Bound states of a waveguide junction with three leads

· ↑ · · · · ·
· A B · · · ·
· · C · D → ·
· E F G H · ·
I J K L M N O
↓ · P Q · · ·
· · · R S · ·

The lettered columns are 3, 2, 3, 2, 2, 3 and 3 wide, and the rows, from the top, 2, 3, 2, 3, 2 and 2 high. Each arrow continues its row or column to infinity. With hard walls, bound the eigenvalues λₙ of −∇² below the continuum.

Bounds are rounded outwards (lower ones down, upper ones up). Gaps and binding energies come from the printed numbers.

The leads are 2 and 3 wide, so the continuum's edge is π²/9 = 1.096623. Cutting off the leads and separating these pieces, with Neumann conditions on all sides that aren't entirely wall, can only lower any level that lies below the edge:

piece | size | hard on | levels/π²
A | 2×2 | left, bottom | too high: (1/4)² + (1/4)² = 1/8
B | 3×2 | right, top | (1/6)² + (1/4)² = 13/144; too high: (1/2)² + (1/4)² = 5/16
C | 3×3 | left, right | too high: (1/3)² + 0 = 1/9
D | 2×3 | left, top | (1/4)² + (1/6)² = 13/144; too high: (1/4)² + (1/2)² = 5/16
EFGH | 9×2 | left, right | (1/9)² + 0 = 1/81; (2/9)² + 0 = 4/81; too high: (1/3)² + 0 = 1/9
IJKLM | 12×3 | left | (1/24)² + 0 = 1/576; (1/8)² + 0 = 1/64; (5/24)² + 0 = 25/576; (7/24)² + 0 = 49/576; too high: (1/24)² + (1/3)² = 65/576
NO | 6×3 | right, bottom, top | too high: (1/12)² + (1/3)² = 17/144
PQ | 5×2 | left, right | (1/5)² + 0 = 1/25; too high: (2/5)² + 0 = 4/25
RS | 4×2 | left, right, bottom | too high: (1/4)² + (1/4)² = 1/8

With nine values below 1/9, at most nine levels lie there. Hard walls around EFGHJKLM (9×5, with 106/2025 and 181/2025) prove at least two.

Cut each lead off. A hard wall at the cut raises the levels. A Robin wall with the coefficient κ = √(t − ε), where t is that lead's threshold, can only lower any level that lies below the energy ε. With ε at the edge, finite elements (Lehmann–Goerisch from below, Ritz from above) bracket the count:

lead kept, in widths | Robin levels ≥ | hard levels ≤ | count | time
0 | 0.3466, 0.6991, 0.9111, 0.9254, 1.198 | 0.3479, 0.7172, 0.9135, 1.099 | 3 to 4 | 0.7 s
1/2 | 0.3473, 0.7096, 0.9123, 0.9812, 1.185 | 0.3474, 0.7117, 0.9128, 1.041, 1.244 | 4 | 0.8 s
3/2 | 0.3473, 0.7106, 0.9125, 1.000, 1.140 | 0.3474, 0.7108, 0.9127, 1.010, 1.205 | 4 | 0.7 s

Putting ε at each level gives the lower bounds below, and trial tails that decay at the rate κ give the upper ones. Binding is the edge minus the upper bound.

n | widest lead's κ | lower | upper | binding/edge | gap/binding
1 | 0.8655 | 0.347340 | 0.347344 | 68.3% | 0.00053%
2 | 0.6211 | 0.710658 | 0.710672 | 35.2% | 0.0036%
3 | 0.4289 | 0.912575 | 0.912620 | 16.8% | 0.024%
4 | 0.3025 | 1.00500 | 1.00504 | 8.35% | 0.044%

So exactly four levels lie below the edge. The maps give the trial probabilities in percent (uncertified), with the sign of ψ, or ± where both signs matter.

n = 1, with under 1% in the leads:
 · <1 <1  ·  ·  ·  ·
 ·  ·  1  · <1  ·  ·
 ·  2 15  6  1  ·  ·
<1  5 39 21  4 <1 <1
 ·  ·  4  2  ·  ·  ·
 ·  ·  · <1 <1  ·  ·

n = 2, with under 1% in the leads:
  ·  <1  <1   ·   ·   ·   ·
  ·   ·  −1   ·  <1   ·   ·
  ·  −5  −9  +5  +5   ·   ·
 −4 −16 −15 +20 +17  +2  <1
  ·   ·  <1  +1   ·   ·   ·
  ·   ·   ·  <1  <1   ·   ·

n = 3, with under 1% in the leads:
  ·  <1  <1   ·   ·   ·   ·
  ·   ·  −6   ·  <1   ·   ·
  ·  −1 −17  −7  −4   ·   ·
 <1  ±1 ±23  ±9  −4  −1  <1
  ·   · +18  +9   ·   ·   ·
  ·   ·   ·  <1  <1   ·   ·

n = 4, with 19% in the leads:
  ·  <1  <1   ·   ·   ·   ·
  ·   ·  −4   ·  <1   ·   ·
  ·  <1  −8  ±1  +2   ·   ·
+35 +16  ±3  ±2  +7  +3  <1
  ·   ·  <1  <1   ·   ·   ·
  ·   ·   ·  <1  <1   ·   ·